A band-filling lower bound for the Hubbard model on the triangular lattice at n = 1

Spin-½ electrons move on an infinite two-dimensional lattice. The bond vectors, in the lattice basis, are (1,0), (0,1), (1,1). Each site has six bonds.

  H = −Σ_bonds t T_ij + Σ_sites U d_i,

with T_ij = Σ_σ (c†_iσ c_jσ + h.c.), n_i = n_i↑ + n_i↓ and d_i = n_i↑ n_i↓. Here t = 1 and U = 2. There is n = 1 electron per site, and e is the ground-state energy per site. How well does Pauli's principle for the Hubbard operators bound e?

Bounds are rounded outwards (lower ones down, upper ones up). Gaps and percentages come from the printed numbers.

All sites are equivalent, so a ground state averaged over lattice symmetries and spin rotations has ⟨n_iσ⟩ = 1/2. Split c_σ into ξ_σ = c_σ(1 − n_−σ) and η_σ = c_σ n_−σ. Their mean anticommutators are 1/2 and 1/2, with no cross term. On a site Σ_σ η†η = 2d and ξ†η = 0, so for any μ and λ, H − μN is a quadratic form in (ξ, η). Each level ε of the hopping matrix gives it the block [[ε − μ, ε − λ], [ε − λ, ε − μ + 1]]. Since 0 ≤ A†A ≤ {A, A†} for any sum A of these operators, the matching block of occupations lies between 0 and diag(1/2, 1/2). Its least energy f is the sum of the negative eigenvalues of that diagonal matrix times the form's block. They solve E² − τE + D = 0, with τ the product's trace and D its determinant. With both spins,
  e ≥ μ + 2 avg f(ε),
where avg is the mean over the levels.

The band is ε = −2 cos k₁ − 2 cos k₂ − 2 cos(k₁ + k₂). Let w sum the products of t over the walks of j steps from the origin to each site. By j:
    1: 1 on (−1,−1), (−1,0), (0,−1), (0,1), (1,0), (1,1). Σw² = 6.
    2: 6 on (0,0); 2 on (−2,−1), (−1,−2), (−1,−1), (−1,0), (−1,1), (0,−1), (0,1), (1,−1), (1,0), (1,1), (1,2), (2,1); 1 on (−2,−2), (−2,0), (0,−2), (0,2), (2,0), (2,2). Σw² = 90.
    3: 15 on 6 sites; 12 on (0,0); 6 on 12 sites; 3 on 12 sites; 1 on 6 sites. Σw² = 2040.
    4: 90 on (0,0); 60 on 6 sites; 48 on 6 sites; 34 on 6 sites; 16 on 12 sites; 12 on 6 sites; 6 on 6 sites; 4 on 12 sites; 1 on 6 sites. Σw² = 54810.
    5: 360 on (0,0); 340 on 6 sites; 220 on 6 sites; 200 on 6 sites; 120 on 12 sites; 75 on 6 sites; 40 on 6 sites; 35 on 12 sites; 20 on 6 sites; 10 on 12 sites; 5 on 12 sites; 1 on 6 sites. Σw² = 1588356.
    6: 2040 on (0,0); 1680 on 6 sites; 1320 on 6 sites; 1095 on 6 sites; 690 on 12 sites; 530 on 6 sites; 330 on 6 sites; 270 on 12 sites; 156 on 6 sites; 90 on 12 sites; 66 on 12 sites; 30 on 6 sites; 20 on 6 sites; 15 on 12 sites; 6 on 12 sites; 1 on 6 sites. Σw² = 47977776.
The moment M_j = avg ε^j is (−1)^j w at the start, and M_2j = Σw². These and longer walks give M_1 = 0, M_2 = 6, M_3 = −12, M_4 = 90, M_5 = −360, M_6 = 2040, M_7 = −10080 and M_8 = 54810.

A site's |t| add up to 6, so x = ε/6 lies in [−1, 1], and any polynomial p(x) ≤ f there gives a bound. It suffices that p ≤ 0, p ≤ τ and p² − τp + D ≥ 0, which exact root isolation confirms. The mean of x^j is M_j/6^j.
  μ = 0.5, λ = 0: τ = ε, D = −0.0625, p = −3.598x² + 3x − 0.651, and 0.5 + 2(−0.651 − 3.598 × 1/6) gives e ≥ −2.0014.
  μ = 1.4, λ = 1: τ = ε − 0.9, D = 0.05ε − 0.11, p = −2.461x⁴ − 5.132x³ − 3.585x² + 5.025x − 1.067, and 1.4 + 2(−1.067 − 3.585 × 1/6 − 5.132 × (−1/18) − 2.461 × 5/72) gives e ≥ −1.7006.
  μ = 1.4, λ = 0.9: τ = ε − 0.9, D = −0.0625, p = 2.651x⁶ + 4.601x⁵ − 0.919x⁴ − 6.088x³ − 4.172x² + 4.935x − 1.022, and 1.4 + 2(−1.022 − 4.172 × 1/6 − 6.088 × (−1/18) − 0.919 × 5/72 + 4.601 × (−5/108) + 2.651 × 85/1944) gives e ≥ −1.6801.
For the last, with each entry rounded from its exact value:
ε | τ | D | roots | f | p
−6 | −6.900 | −0.063 | −6.909, 0.009 | −6.909 | −6.910
−4.5 | −5.400 | −0.063 | −5.412, 0.012 | −5.412 | −5.412
−3 | −3.900 | −0.063 | −3.916, 0.016 | −3.916 | −3.931
−1.5 | −2.400 | −0.063 | −2.426, 0.026 | −2.426 | −2.429
0 | −0.900 | −0.063 | −0.965, 0.065 | −0.965 | −1.022
1.5 | 0.600 | −0.063 | −0.091, 0.691 | −0.091 | −0.143
3 | 2.100 | −0.063 | −0.029, 2.129 | −0.029 | −0.231
4.5 | 3.600 | −0.063 | −0.017, 3.617 | −0.017 | −0.963
6 | 5.100 | −0.063 | −0.012, 5.112 | −0.012 | −0.014

Upper bounds come from trial states. Uncorrelated sites, filled at random so as to minimize just the on-site terms, have energy 0. A Hartree–Fock state with no appreciable local spins and about equal densities on all sites gives e ≤ −1.4764. Separate strips holding 5/6 of the bonds, in matrix-product states of bond dimension 50, give e ≤ −1.1679. A gap is the distance from a lower bound to −1.4764, relative to the energy 1.4764 gained over the uncorrelated sites.

Higher degrees use longer walks:
highest degree allowed | μ | λ | lower bound | gap | seconds
2 | 0.5 | 0 | −2.0014 | 36% | 0.2
4 | 1.4 | 1 | −1.7006 | 15% | 0.3
6 | 1.4 | 0.9 | −1.6801 | 14% | 0.3
8 | 1.17 | 0.68 | −1.6254 | 10% | 0.3
12 | 1.3 | 0.8 | −1.6078 | 8.9% | 0.6
16 | 1.24 | 0.75 | −1.5975 | 8.2% | 0.5
24 | 1.23 | 0.74 | −1.5930 | 7.9% | 2

Bounding the two parts of H separately gives −1.9912 for the free band (at degree 24) and 0 for the on-site term, a gap of 35%. The table's last row closes 77% of that. With λ = μ, so that no multiple of ξ†η = 0 is added to H − μ Σ c†c, degree 24 gives −1.7765 in place of −1.5930.

Anderson's bound instead spreads one cell of H − μN over equivalent terms of an operator h on the sites 00 01 10 11 12 21, numbered from 1, and takes its lowest level over all particle numbers. Sites are named by position, so 10 is the site at (1,0). The best weights, at μ = 2.57, round to
  h = −0.64(T_12 + T_13)/2 − 0.6 T_14 − 0.85(T_24 + T_34)/2 − 0.35(T_25 + T_36)/2 − 0.56(T_45 + T_46)/2 + 0.39 d_1 + 0.59(d_2 + d_3)/2 + 0.81 d_4 + 0.21(d_5 + d_6)/2 − 0.43 n_1 − 0.84(n_2 + n_3)/2 − 0.99 n_4 − 0.31(n_5 + n_6)/2.
With 0, 1, 2, … electrons the lowest levels are about 0.00, −1.87, −3.53, −4.01, −4.41, −4.62, −4.784, −4.777, −4.735, −4.50, −4.19, −3.76, −3.14. The proved minimum gives e ≥ −4.7842 + 2.57 = −2.2142.
Below, U varies, and new upper bounds are from mean-field states.
U | separate parts | degree 24 | cluster | upper bound
0.5 | −1.9912 | −1.8734 | −2.5603 | −1.8514
1 | −1.9912 | −1.7688 | −2.4412 | −1.7264
2 | −1.9912 | −1.5930 | −2.2142 | −1.4764
4 | −1.9912 | −1.3296 | −1.8035 | −0.9764
8 | −1.9912 | −0.9889 | −1.1545 | −0.5131
The cluster never beats the degree-24 bound here.

Result: −1.5930 ≤ e ≤ −1.4764, a gap of 7.9%. The lower bound comes from band filling at degree 24, by a separate certificate that is not shown.